Periodic minorants for the fluxonium potential 0.25φ² + 4 cos φ − 0.4 cos 2φ

A Josephson junction shunted by an inductor, at half a flux quantum, has H = 4n² + V in units of its charging energy, with V = 0.25φ² + 4 cos φ − 0.4 cos 2φ. Here n = −i d/dφ, and φ runs over the whole line. Bound the two lowest levels, E₀ and E₁.

Bounds, including those on π² and E₁ − E₀, are rounded outwards (lower ones down, upper ones up). Gaps come from the printed numbers.

Replacing the cosines by −4.4 leaves an oscillator of frequency 2, so E₀ ≥ −3.40 and E₁ ≥ −1.40. To do better, take a whole number M, put z = cos(φ/M), and keep the first J of the positive terms in φ² = M²[2(1 − z) + (1/3)(1 − z)² + (4/45)(1 − z)³ + …], for |φ| ≤ πM. Neumann cuts at ±πM only lower the levels, so in each parity the lesser of the inner level and the least V outside is a lower bound. With M = 2, V > 5.4 outside, as π² > 9.8, and J = 1 gives V ≥ −3.2z⁴ + 11.2z² − 2z − 2.4 inside. The inner problem's lowest even and odd states ψ have the sign of a factor G, so μₜ = ∫zᵗGψ dφ are moments of a positive measure (Handy and Bessis). Write (H − E)Gh(z) = GR, with primes for d/dz. Then ∫GRψ dφ = 0 is their recursion.
For E₀, with G = 1 and μ₀ = 1:
  R = (z² − 1)h″ + zh′ + (−3.2z⁴ + 11.2z² − 2z − 2.4 − E)h
  −3.2μₜ₊₄ + 11.2μₜ₊₂ − 2μₜ₊₁ + [0.2(5t² − 12) − E]μₜ − t(t − 1)μₜ₋₂ = 0
  μ₄ = (−12 − 5E − 10μ₁ + 56μ₂)/16
  μ₅ = (−7μ₁ − 5Eμ₁ − 10μ₂ + 56μ₃)/16
  μ₆ = (−104 − 35E − 70μ₁ + 408μ₂ − 10Eμ₂ − 20μ₃)/32
At E = 0.18,
  h = −z⁶ + 0.8z⁵ + 4z⁴ − 2.4z³ − 7.6z² + 2.24z + 5.85
  h′ = −6z⁵ + 4z⁴ + 16z³ − 7.2z² − 15.2z + 2.24
  h″ = −30z⁴ + 16z³ + 48z² − 14.4z − 15.2
  R = 3.2z¹⁰ − 2.56z⁹ − 24z⁸ + 18.64z⁷ + 34.1z⁶ − 24.112z⁵ − 15.36z⁴ + 8.88z³ + 2.248z² − 0.8392z + 0.107
R is positive for −1 < z < 1, with minimum 0.045 at z ≈ 0.774. As h > 0 too, the local energy E + R/h exceeds E, and E₀ > 0.18 (Barta).
For E₁, with G = sin(φ/4) and μ₀ = 1:
  R = (z² − 1)h″ + (2z + 1)h′ + (−3.2z⁴ + 11.2z² − 2z − 2.15 − E)h
  −3.2μₜ₊₄ + 11.2μₜ₊₂ − 2μₜ₊₁ + [0.05(20t² + 20t − 43) − E]μₜ + tμₜ₋₁ − t(t − 1)μₜ₋₂ = 0
  μ₄ = (−43 − 20E − 40μ₁ + 224μ₂)/64
  μ₅ = (20 − 3μ₁ − 20Eμ₁ − 40μ₂ + 224μ₃)/64
  μ₆ = (−381 − 140E − 200μ₁ + 1722μ₂ − 40Eμ₂ − 80μ₃)/128
At E = 0.33,
  h = −z⁶ + 30z⁵ + 38z⁴ − 80z³ − 98.1z² + 100.2z + 119.48
  h′ = −6z⁵ + 150z⁴ + 152z³ − 240z² − 196.2z + 100.2
  h″ = −30z⁴ + 600z³ + 456z² − 480z − 196.2
  R = 3.2z¹⁰ − 96z⁹ − 132.8z⁸ + 594z⁷ + 640z⁶ − 473.04z⁵ − 475.296z⁴ + 108.84z³ + 96.464z² − 3.256z + 0.0896
R is positive for −1 < z < 1, with minimum 0.061 at z ≈ −0.654. Also h > 0, so E₁ > 0.33.

The table has the best bounds found for other M and J too, each with an exactly checked h. Diagonalization guides the choice of M, E and the highest moment, and the times leave out the lower orders run first. The gap is from E₀'s lower bound to its best upper bound, which is given below, relative to E₁ − E₀ ≈ 0.219.

M | J | highest moment in either parity | E₀ ≥ | E₁ ≥ | gap | seconds
2 | 1 | 12 | 0.22 | 0.38 | 1.9 | 0.2
2 | 2 | 16 | 0.50 | 0.69 | 0.67 | 0.3
3 | 1 | 20 | 0.46 | 0.65 | 0.85 | 0.4
3 | 3 | 24 | 0.6390 | 0.8562 | 0.034 | 0.6
4 | 4 | 32 | 0.64612 | 0.86493 | 0.0013 | 1
5 | 8 | 48 | 0.646396521 | 0.86526406 | 2.4×10⁻⁷ | 4

For M = 3 and J = 3 the potential is −12.8z⁶ + 19.2z⁴ + 15.8z³ − 5.85z² − 18.6z + 5.85. Moments up to z⁸, z¹², z¹⁶, z²⁰ and z²⁴ give E₀ ≥ −1.8, 0.46, 0.620, 0.6383 and 0.6390.

From above, a Gaussian of variance v, and φ times it, have the energies
  1/v + 0.25v + 4 exp(−0.5v) − 0.4 exp(−2v)
  3/v + 0.75v + 4(1 − v) exp(−0.5v) − 0.4(1 − 4v) exp(−2v)

oscillator states of each parity | v | E₀ ≤ | E₁ ≤
1 | 4 | 1.80 | 2.13
4 | 1 | 0.6488 | 0.8666
12 | 1 | 0.64639664 | 0.86526475
45 | 0.8 | 0.646396573 | 0.86526474

So the best bounds put the transition energy E₁ − E₀ in [0.218867487, 0.218868219].